Choosing moments to bound the energy of a C₁₂H₁₂ hydrocarbon with one square in the Hubbard model

The molecule is C₁₂H₁₂, with the SMILES C=CC=C1C=CC1=CC(=C)C=C. Its 12 carbons, numbered in that order, have one π orbital each, and the 12 bonds are 1–2–…–10, 11–12, 4–7 and 9–11. The Hamiltonian is H = −t Σ hᵢⱼ + U Σ nᵢ↑nᵢ↓, where hᵢⱼ = Σσ (c†ᵢσ cⱼσ + h.c.) hops along a bond. Here t = 1 and U = 1, so energies are in units of t.

E₀ is the lowest energy of this finite lattice model with 12 π electrons. Which of 10 families of constraints raise a lower bound on it most cheaply?

Bounds are rounded outwards (lower ones down, upper ones up). Unless stated otherwise, gaps and percentages come from the printed numbers.

The Hückel levels are ±2.335, ±1.839, ±1.432, ±0.850, ±0.481 and ±0.397, so 12 free electrons close a shell below a gap of 0.794, at a total of −14.67. With the interaction, the best determinant found gives E₀ ≤ −11.6708, and a Lanczos vector of spin 0 over 853,776 determinants gives E₀ ≤ −11.9417. Their difference, 0.2709, serves as the correlation energy.

A ground state makes the matrix ⟨A†B⟩ positive semidefinite for A, B in any list of operators, and has ⟨A†(Σnᵢ − 12)⟩ = 0, so the least ⟨H⟩ under these conditions is a lower bound. The first list has 1, cᵢσ, nᵢ, nᵢ↑nᵢ↓, cᵢ↑cᵢ↓, the spins Sᵢ and their adjoints. Averaging over spin rotations and particle–hole conjugation leaves 312 unknown moments, and the bound is −14.6709, which up to rounding is no better than dropping the interaction. No state has the optimal moments found. They make atom 9 empty, single and double with probabilities p₀ = 0.000, p₁ = 1.000 and p₂ = 0.000, for which Cauchy–Schwarz limits √(⟨h₈₉⟩² + ⟨h₉,₁₀⟩² + ⟨h₉,₁₁⟩²) to √(8p₁)(√p₀ + √p₂) = 0.00, yet they have √(0.890² + 1.593² + 0.806²) = 1.99.

At atom 4 the equations of motion are
  [c₄↑, H] = −c₃↑ − c₅↑ − c₇↑ + n₄↓c₄↑,
  [n₄↓c₄↑, H] = n₄↓c₄↑ − (n₄↓c₃↑ − S⁻₄c₃↓ + c†₃↓c₄↑c₄↓) − (n₄↓c₅↑ − S⁻₄c₅↓ + c†₅↓c₄↑c₄↓) − (n₄↓c₇↑ − S⁻₄c₇↓ + c†₇↓c₄↑c₄↓).
They suggest some of these 10 candidates, each taken together with adjoints, spin-rotated images and i ↔ j:
- Hubbard operators: nᵢ↓cᵢ↑ on the 12 atoms
- bond hops: c†ᵢσ cⱼσ′ on the 12 bonds
- bond pairs: cᵢσ cⱼσ′ on the 12 bonds
- spin-dressed electrons: Sᶻᵢcⱼ↑ + S⁻ᵢcⱼ↓ on the 12 bonds
- pair-dressed holes: c†ⱼ↓cᵢ↑cᵢ↓ on the 12 bonds
- assisted hops: Σσ (nᵢ,−σ − ½)c†ᵢσ cⱼσ on the 12 bonds
- spin-dressed Hubbard operators: Sᶻᵢ(nⱼ↓ − ½)cⱼ↑ + S⁻ᵢ(nⱼ↑ − ½)cⱼ↓ on the 12 bonds
- distant pair dressings: c†ₖ↓cᵢ↑cᵢ↓ on the 13 pairs i, k two bonds apart
- distant pairs: cᵢσ cₖσ′ on the 13 pairs i, k two bonds apart
- three-site density matrices: ρ ⪰ 0 on the 15 connected triples

Each round tries every candidate left. The table gives the share of the remaining gap that it closes, and in brackets the moments that it adds. Of those that close at least 2% and a third of the round's largest share, the best per added moment is kept. A row ends when its family is kept. We stop after six rounds. Figures for sets whose bounds aren't printed use unrounded values.

candidate | round 1 | round 2 | round 3 | round 4 | round 5 | round 6
Hubbard operators | 94% (96)
bond hops | 77% (367) | 0% (367) | 11% (352) | 9% (352) | 0.2% (292) | 3% (292)
bond pairs | 44% (132) | 0% (132) | 0% (117) | 0% (117) | 0.3% (102) | 1% (102)
spin-dressed electrons | 0% (249) | 55% (357)
pair-dressed holes | 56% (222) | 11% (342) | 12% (576) | 7% (780) | 17% (690) | 24% (916)
assisted hops | 44% (750) | 0% (738) | 0% (738) | 1% (708) | 0% (588) | 0% (588)
spin-dressed Hubbard operators | 0% (279) | 20% (357) | 30% (546)
distant pair dressings | 0% (298) | 15% (428) | 14% (684) | 15% (884) | 27% (824)
distant pairs | 0% (312) | 0% (286) | 0.2% (286) | 0% (286) | 0% (271) | 0% (220)
three-site density matrices | 70% (548) | 13% (510) | 23% (435) | 23% (375)

round | added | moments | largest block | seconds for the kept set | E₀ ≥ | gap/correlation energy
1 | Hubbard operators | 408 | 24 | 0.1 | −12.1130 | 63%
2 | spin-dressed electrons | 765 | 48 | 0.4 | −12.0192 | 29%
3 | spin-dressed Hubbard operators | 1311 | 72 | 1.5 | −11.9958 | 20%
4 | three-site density matrices | 1686 | 72 | 5.3 | −11.9834 | 15%
5 | distant pair dressings | 2510 | 98 | 13 | −11.9720 | 11%
6 | pair-dressed holes | 3426 | 122 | 24 | −11.9648 | 8.5%

The spin-dressed electrons work together with the Hubbard operators: they raise the bound by under 0.001 in round 1, but by 0.0938 in round 2. Once the Hubbard operators are in, the gain from bond hops falls from 2.104 to under 0.001. Leaving one family out of the final set multiplies its gap by 5.2 (Hubbard operators), 2.4 (spin-dressed electrons), 1.27 (spin-dressed Hubbard operators), 1.51 (three-site density matrices), 1.49 (distant pair dressings) and 1.31 (pair-dressed holes).

Here are some uncertified moments of the optima found, beside the trial state's. Spin correlations are left out where the energy needn't fix them yet.

moment | round 1 | round 2 | round 6 | trial state
⟨n₁↑n₁↓⟩ | 0.162 | 0.180 | 0.189 | 0.191
⟨n₂↑n₂↓⟩ | 0.198 | 0.207 | 0.208 | 0.209
⟨n₃↑n₃↓⟩ | 0.183 | 0.196 | 0.208 | 0.209
⟨n₄↑n₄↓⟩ | 0.185 | 0.203 | 0.210 | 0.214
⟨n₅↑n₅↓⟩ | 0.169 | 0.185 | 0.197 | 0.205
⟨n₆↑n₆↓⟩ | 0.168 | 0.185 | 0.198 | 0.205
⟨n₇↑n₇↓⟩ | 0.186 | 0.203 | 0.209 | 0.214
⟨h₁₂⟩ | 1.656 | 1.681 | 1.690 | 1.700
⟨h₂₃⟩ | 1.008 | 0.984 | 0.967 | 0.957
⟨h₃₄⟩ | 1.428 | 1.464 | 1.489 | 1.499
⟨h₄₅⟩ | 0.847 | 0.834 | 0.819 | 0.809
⟨h₄₇⟩ | 0.653 | 0.646 | 0.644 | 0.641
⟨h₅₆⟩ | 1.390 | 1.417 | 1.441 | 1.465
⟨h₆₇⟩ | 0.838 | 0.827 | 0.817 | 0.801
⟨S₁·S₂⟩ | – | −0.355 | −0.352 | −0.354
⟨S₂·S₃⟩ | – | −0.137 | −0.113 | −0.107
⟨S₃·S₄⟩ | – | −0.280 | −0.270 | −0.270
⟨S₄·S₅⟩ | – | −0.109 | −0.085 | −0.077
⟨S₄·S₇⟩ | – | −0.065 | −0.051 | −0.045
⟨S₅·S₆⟩ | – | −0.278 | −0.265 | −0.264

With the multipliers checked in interval arithmetic, the families kept give −11.9648 ≤ E₀ ≤ −11.9417. For other values of U, here is the bracket with the first list and Hubbard operators, and the share of it that one more family closes.

U | 2 | 4 | 8 | 16
E₀ ≤ | −9.741 | −6.716 | −3.885 | −2.041
E₀ ≥ | −10.261 | −7.759 | −5.043 | −2.842
bond hops | 2% | 5% | 4% | 2%
bond pairs | 0% | 0% | 0% | 0%
spin-dressed electrons | 57% | 57% | 58% | 60%
pair-dressed holes | 9% | 7% | 5% | 2%
assisted hops | 0% | 0% | 0% | 0%
spin-dressed Hubbard operators | 21% | 28% | 50% | 62%
distant pair dressings | 10% | 4% | 1% | 0.1%
distant pairs | 0% | 0% | 0% | 0%
three-site density matrices | 20% | 31% | 42% | 49%